Saturation field of competing exchange on a 1/6-depleted body-centred cubic lattice, J = (0.5, 0.8, 1, −1)

Spins 1/2 sit on an infinite body-centred cubic lattice with 1/6 of its sites removed. Its 3D cell has five sites (A1, A2, B, C1, C2), and C1(−1,0,0) is C1 shifted by (−1,0,0) cells. Each cell's 16 bonds form four symmetry classes:
class 1, J₁ = 0.5: A1–C1, A1–C1(−1,0,0), A1–C1(0,1,0), A2–C2, A2–C2(1,0,0), A2–C2(0,−1,0) (making sheets)
class 2, J₂ = 0.8: A1–B, A1–B(−1,0,0), A1–B(−1,−1,0), A2–B, A2–B(0,−1,0), A2–B(−1,−1,0) (making sheets)
class 3, J₃ = 1: A1–C2(0,0,1), A2–C1(0,0,−1) (making dimers)
class 4, J₄ = −1: A1–C2, A2–C1 (making dimers)
H = Σ J Sᵢ·Sⱼ − h Σ Sᶻᵢ counts each bond once, with ħ = 1. Bound h*, the least h at which the fully polarized state is a ground state.

Bounds are rounded outwards (lower ones down, upper ones up). Gaps come from the printed bounds.

Let p₁, p₂, p₃, p₄ average the singlet projector Π = 1/4 − S·S by class, and n average ν = 1/2 − Sᶻ. A cell's energy exceeds the polarized state's by −3p₁ − 4.8 p₂ − 2p₃ + 2p₄ + 5hn. Since 0 ≤ Πᵢⱼ ≤ νᵢ + νⱼ, and the antiferromagnetic couplings sum to 4.9 at A1, 4.8 at B and 2.5 at C1, h* ≤ 4.9.

Give a magnon, or one flipped spin, the amplitudes u = −4, −4, 6, 1, 1 on A1, A2, B, C1, C2 in every cell. A bond's Π is then (Δu)²/2, and by class Σ(Δu)² is 6 × 5² = 150, 6 × 10² = 600, 2 × 5² = 50 and 2 × 5² = 50. So h* ≥ (0.5 × 150 + 0.8 × 600 + 50 − 50)/(2 × 70) = 111/28 > 3.964.

This optimized state lies below the polarized one for h under its entry, by interval arithmetic.
state | h* ≥
one magnon, with Bloch phases (0°, 0°, 0°) per cell | 3.965
A search for compact bound states of two, three or four magnons found none that beats one magnon.

Spread the coefficients of −3p₁ − 4.8 p₂ − 2p₃ + 2p₄ + 5hn over a cluster to make an operator W, perhaps with added terms whose weights cancel over equivalent places. If W ≥ 0, then summing its symmetry copies shows that no state lies below the polarized one, so h* ≤ h. Here is one of 12 clusters tried with tuned weights, the best trade-off of bound and simplicity in its size range:
I, a square with one of its 16 neighbours: A1, B, A2, C1, C2(0,0,1)
The table has the best h at which a search by Newton's method certified each, to 0.001, with the number of free weights in brackets.
cluster | sites | equal weights | tuned weights | added pair terms | added three-site terms | gap relative to 3.965 | seconds
I | 5 | 5.012 | 3.966 (3) | 3.966 (5) | 3.966 (6) | 0.025% | 0.4

At h = 3.97, number the sites of I from 1 to 5 and share out these weights evenly:
Π, class 1, total −3: −3 over 1–4
Π, class 2, total −4.8: −1.4 over 1–2; −3.4 over 2–3
Π, class 3, total −2: −2 over 1–5
Π, class 4, total 2: 2 over 3–4
ν, A sites, total 7.94: 4.9 over 1; 3.04 over 3
ν, B sites, total 3.97: 3.97 over 2
ν, C sites, total 7.94: 2.64 over 4; 5.3 over 5
With 1 to 5 flipped spins, W's lowest levels are 0.00021, 0.24, 4.5, 11, 20. Interval Cholesky factorization proves W ≥ 0.00021 outside the polarized state, where it vanishes, so h* ≤ 3.97. The table's 3.966 comes from a separate certificate at that h, with the weights tuned to seven decimals.

The best upper bound is the table's entry for I with tuned weights, whose certificate isn't printed. So 3.965 ≤ h* ≤ 3.966. The two sides are only 0.001 apart.